Making a bootstrap see the offset charge of a loop of four Josephson junctions

Superconducting islands 1, 2 and 3 and the ground, 0, are joined by the junctions 1–0, 1–2, 2–3 and 3–0 (area 0.75). A junction of the default area, 1, has capacitance C and Josephson energy 1, in units of e²/2C. A further capacitance C joins each of 1–2 and 2–3. H = 4(n − g)ᵀc⁻¹(n − g) + V, where c is the capacitance matrix in units of C, nⱼ = −i ∂/∂φⱼ counts Cooper pairs, with no cut-off, the offset charges are g = (0.2, 0, 0.5), and
  V = −cos φ₁ − 0.75 cos φ₃ − cos(φ₁ − φ₂) − cos(φ₂ − φ₃).
Bound the ground energy E₀.

Bounds, including those on the charging energy, ε and the shift, are rounded outwards (lower ones down, upper ones up). Gaps and percentages come from the printed numbers.

Here c = [3, −2, 0; −2, 4, −2; 0, −2, 2.75], so the charging energy at g = 0 is 2.8n₁² + 4.4n₁n₂ + 3.2n₁n₃ + 3.3n₂² + 4.8n₂n₃ + 3.2n₃². With the offsets it is 2.8n₁² + 4.4n₁n₂ + 3.2n₁n₃ + 3.3n₂² + 4.8n₂n₃ + 3.2n₃² − 2.72n₁ − 3.28n₂ − 3.84n₃ + 1.232. With uⱼ = exp(iφⱼ), n − g has the same commutators as n, so squares alone can't prove more than the ground energy at g = 0. But charges are integers, which makes each of these products P nonnegative:
  n₁(n₁ − 1), n₂(n₂ − 1), n₃(n₃ − 1), (n₁ + n₂)(n₁ + n₂ − 1), (n₁ + n₃)(n₁ + n₃ − 1), (n₂ + n₃)(n₂ + n₃ − 1), (n₁ − n₃)(n₁ − n₃ + 1), (n₁ − n₂)(n₁ − n₂ − 1), (n₂ − n₃)(n₂ − n₃ + 1), (n₁ + n₂ + n₃)(n₁ + n₂ + n₃ − 1)

Subtracting
  0.5n₃(n₃ − 1) + 0.5(n₂ + n₃)(n₂ + n₃ − 1) + 0.4(n₁ + n₂ + n₃)(n₁ + n₂ + n₃ − 1)
leaves the charging energy 2.4n₁² + 3.6n₁n₂ + 2.4n₁n₃ + 2.4n₂² + 3n₂n₃ + 1.8n₃² − 2.32n₁ − 2.38n₂ − 2.44n₃ + 1.232, which is at least 0.33 for all real n. Its offset can only raise the energy, so E₀ ≥ 0.33 + min ε, where ε is the local energy of any exp F under 2.4n₁² + 3.6n₁n₂ + 2.4n₁n₃ + 2.4n₂² + 3n₂n₃ + 1.8n₃² + V. Take
  F = 0.3 cos φ₁ + 0.3 cos φ₃ + 0.5 cos(φ₁ − φ₂) + 0.5 cos(φ₂ − φ₃)
  ∂₁F = −0.3 sin φ₁ − 0.5 sin(φ₁ − φ₂)
  ∂₂F = 0.5 sin(φ₁ − φ₂) − 0.5 sin(φ₂ − φ₃)
  ∂₃F = −0.3 sin φ₃ + 0.5 sin(φ₂ − φ₃)
  ε = −0.489 − 0.28 cos φ₁ − 0.135 cos φ₂ − 0.21 cos φ₃ + 0.108 cos 2φ₁ + 0.108 cos(φ₁ + φ₃) − 0.183 cos(φ₁ − φ₃) − 0.4 cos(φ₁ − φ₂) − 0.4 cos(φ₂ − φ₃) + 0.081 cos 2φ₃ + 0.09 cos(2φ₁ − φ₂) + 0.09 cos(φ₁ + φ₂ − φ₃) − 0.135 cos(φ₁ − φ₂ + φ₃) + 0.045 cos(φ₁ − φ₂ − φ₃) + 0.045 cos(φ₂ − 2φ₃) + 0.15 cos(2φ₁ − 2φ₂) + 0.075 cos(φ₁ − 2φ₂ + φ₃) + 0.15 cos(2φ₂ − 2φ₃)
A sum of squares proves ε ≥ −1.66, so E₀ ≥ −1.33. On the charge states (−1, 1, 0), (0, 0, 0), (0, 0, 1), (0, 1, 0), (1, −1, 1), (1, 0, 0),
  H = [2.372, −0.5, 0, −0.5, 0, 0; −0.5, 1.232, −0.375, 0, 0, −0.5; 0, −0.375, 0.592, −0.5, −0.5, 0; −0.5, 0, −0.5, 1.252, 0, −0.5; 0, 0, −0.5, 0, 1.252, −0.5; 0, −0.5, 0, −0.5, −0.5, 1.312],
and the vector (0.23, 0.54, 1, 0.62, 0.54, 0.57) gives E₀ ≤ −0.19.

Level L imposes ⟨O†O⟩ ≥ 0 on products of up to L of V's exponentials, or up to L − 1 and one charge, and ⟨O†PO⟩ ≥ 0 on products of up to L − 1. The duals are checked exactly. The gap is the distance to the best upper bound, relative to the shift E₀(g) − E₀(0) ≈ 0.217.

L | free moments | lower bound without P | with P | gap | seconds
1 | 38 | −1.32 | −1.24 | 2.7 | 0.06
2 | 340 | −0.9046 | −0.7016 | 0.26 | 8

A trial state with all |nⱼ| ≤ 9 gives E₀ ≤ −0.646. At g = 0, the last bound without P and a similar trial state put E₀(0) in [−0.9046, −0.8627], so the shift lies in [0.1611, 0.2586]. At level 2 the heaviest term with P is about 0.83 O†PO, with P = (n₁ + n₂ + n₃)(n₁ + n₂ + n₃ − 1) and O ≈ 1 − 0.2u₁ − 0.1u₃ − 0.1u₃⁻¹ − 0.1u₁⁻¹ + 0.2u₁u₂⁻¹ + 0.2u₂u₃⁻¹ − 0.1u₂⁻¹u₃ − 0.1u₁⁻¹u₂, rounded to tenths and without any smaller terms.

kept at level 2 (selected cases) | lower bound | part of the full gain
no P | −0.9046 | 0%
only ⟨P⟩ ≥ 0 | −0.8663 | 18.9%
only single islands' P | −0.8176 | 42.9%
only P = n₁(n₁ − 1) | −0.8906 | 6.9%
only P = n₂(n₂ − 1) | −0.9046 | 0%
only P = n₃(n₃ − 1) | −0.8302 | 36.7%
only P = (n₁ + n₂)(n₁ + n₂ − 1) | −0.8906 | 6.9%
only P = (n₁ + n₃)(n₁ + n₃ − 1) | −0.9012 | 1.7%
only P = (n₂ + n₃)(n₂ + n₃ − 1) | −0.8302 | 36.7%
only P = (n₁ + n₂ + n₃)(n₁ + n₂ + n₃ − 1) | −0.8027 | 50.2%
everything | −0.7016 | 100%

The last optimum without P has ⟨n⟩ = g, and its least ⟨P⟩ is ⟨(n₁ + n₂ + n₃)(n₁ + n₂ + n₃ − 1)⟩ = −0.086, which no integer charge allows.

As the first offset varies:

g₁ | E₀, from level 2 and a trial state
0 | [−0.656, −0.606]
0.1 | [−0.671, −0.617]
0.3 | [−0.730, −0.676]
0.4 | [−0.746, −0.698]